Local-energy lower bounds in the ³S sector of charges −1, −1, +5/4 with masses 1, 1, 3

Particles 1, 2 and 3 have charges −1, −1, +5/4 and masses 1, 1, 3, and move in continuous space. The first two are identical, with spin ½. With ħ = 1,
H = p₁²/2 + p₂²/2 + p₃²/6 − 1.25/r₁ − 1.25/r₂ + 1/r₁₂,
where r₁ and r₂ are measured from particle 3 and p₃ = −p₁ − p₂.
The ³S sector has L = 0, even parity and antisymmetry in the positions of 1 and 2. Its continuum starts at E∞ = −0.5859375, the 1s energy of the pair (1, 3), whose reduced mass is 0.75. Bound the bottom E₁ of its spectrum from below without knowing any higher level, with gaps relative to the binding energy B = E∞ − E₁.

Bounds and the final range are rounded outwards (lower ends down, upper ends up). Gaps come from the printed numbers.

Barta's inequality. Exchange symmetry forces a node on r₁ = r₂. Take φ = N exp(−S) with N = (r₂² − r₁²), which needn't be normalizable. Writing ψ = φf gives ⟨H⟩ = ∫ |φ|² Σᵢ|∇ᵢf|²/(2mᵢ) + ⟨Hφ/φ⟩, so E₁ is at least the infimum of the local energy Hφ/φ = V + Σᵢ(ΔᵢS − |∇ᵢS|² + 2∇ᵢS·∇ᵢN/N)/(2mᵢ), as the kinetic energy annihilates N. The poles of the potential V cancel if S's slope in each distance is exactly that pair's reduced mass times its attraction, divided by 1 plus the order of N's zero where that pair meets, here 0.75 × 1.25 and −0.5 × 1/2. That gives S₀ ≈ 0.9375r₁ + 0.9375r₂ − 0.25r₁₂ and, with θᵢ the angle at particle i,
Hφ/φ ≈ −1.234 + 0.234 cos θ₁ + 0.234 cos θ₂ − 0.293 cos θ₃ + (2.5 + 0.625 cos θ₃)/(r₁ + r₂),
whose last term is positive and vanishes far out. The rest is least on a straight line, since a stationary triangle would need all three cosines' coefficients to share a strict sign. With particle 1, 2 or 3 in the middle it is −1.527, −1.527 or −0.473, so E₁ ≥ −1.53. Dropping the repulsion and p₃² gives −0.9766, which is better. From above, 142 Hylleraas terms give E₁ ≤ −0.598253, which sets the scale B ≈ 0.01232.

Cubic corrections. Take S = S₀ + P/(ℓ² + r₁² + r₂²) with ℓ = 5, where the cubic P leaves those slopes unchanged wherever two particles meet. Hφ/φ is concave in P, so the best P solves a convex problem. Its terms were dropped one at a time, always the one least missed on a sample of triangles. The table admits them in the reverse order, and gives the best bound so far:
term added | E₁ ≥ | gap/B
(r₁ + r₂)(r₁r₂ − r₁₂²) | −1.185 | 48
(r₁³ + r₂³) | −0.787 | 15
r₁₂³ | −0.773 | 14
[r₁r₂(r₁ + r₂ − r₁₂) + r₁₂(r₁² + r₂²)/2] | −0.756 | 13
r₁₂² | −0.754 | 13
(r₁² + r₂²) | −0.751 | 12
With all the terms, ℓ = 2 gives −0.793, ℓ = 10 gives −0.755 and ℓ = 30 gives −0.825.

Certificates. Clearing denominators turns Hφ/φ − E into a polynomial of degree 12, and its Bernstein coefficients are checked to be nonnegative on boxes of size and shape that cover all triangles, however large. With P's coefficients rounded, which can cost a little,
P = −0.24(r₁ + r₂)(r₁r₂ − r₁₂²) proves E₁ ≥ −1.203;
P = −0.46(r₁³ + r₂³) − 0.13(r₁ + r₂)(r₁r₂ − r₁₂²) proves E₁ ≥ −0.795;
P = −0.523(r₁³ + r₂³) − 0.0654r₁₂³ − 0.215(r₁ + r₂)(r₁r₂ − r₁₂²) proves E₁ ≥ −0.773. On a few triangles, the local energy of S₀ compares as follows with that for the last P, whose three parts use the unrounded slopes:
r₁, r₂, r₁₂ | Hφ/φ for S₀ | S's three slopes | V | terms linear in S | quadratic term | Hφ/φ
2, 4, 4 | −0.60 | 0.784, 0.485, −0.0904 | −0.6875 | 0.5944 | −0.5502 | −0.6433
2, 4, 6 | −0.16 | 0.848, 0.518, −0.0630 | −0.77 | 0.53 | −0.43 | −0.67
2, 10, 8 | −1.27 | 0.870, 0.292, −0.0273 | −0.63 | 0.67 | −0.66 | −0.62
4, 6, 8 | −0.56 | 0.682, 0.394, 0.0337 | −0.40 | 0.17 | −0.42 | −0.65
4, 20, 20 | −0.90 | 0.930, 0.259, 0.0401 | −0.33 | 0.34 | −0.64 | −0.63
6, 8, 10 | −0.73 | 0.605, 0.376, 0.0746 | −0.265 | 0.102 | −0.393 | −0.556

What holds the cubic bound down at ℓ = 5. The dual optimum (uncertified) is a distribution over the triangles where Hφ/φ is least, here with r₁ ≤ r₂. Each row merges nearby triangles and shows the heaviest:
weight | r₁, r₂, r₁₂
38% | infinitely large, as ≈ 0 : 1.00 : 1.00 (flat)
25% | 4.19, 4.19, 7.50
23% | 36, 131, 167 (flat)
14% | 0.86, 4.08, 3.22 (flat)
< 1% | all others

Higher degrees. Take S = S₀ + P/(ℓ² + r₁² + r₂²)ⁿ, with P of degree 2n + 1 and ℓ from a coarse scan:
n | coefficients | ℓ | E₁ ≥ | gap/B | seconds
1 | 6 | 5 | −0.751 | 12 | 0.5
2 | 23 | 10 | −0.6084 | 0.82 | 3
3 | 55 | 10 | −0.5995 | 0.10 | 10
4 | 106 | 9 | −0.598501 | 0.020 | 60
So −0.598501 ≤ E₁ ≤ −0.598253. The binding energy lies between 0.012315 and 0.012564.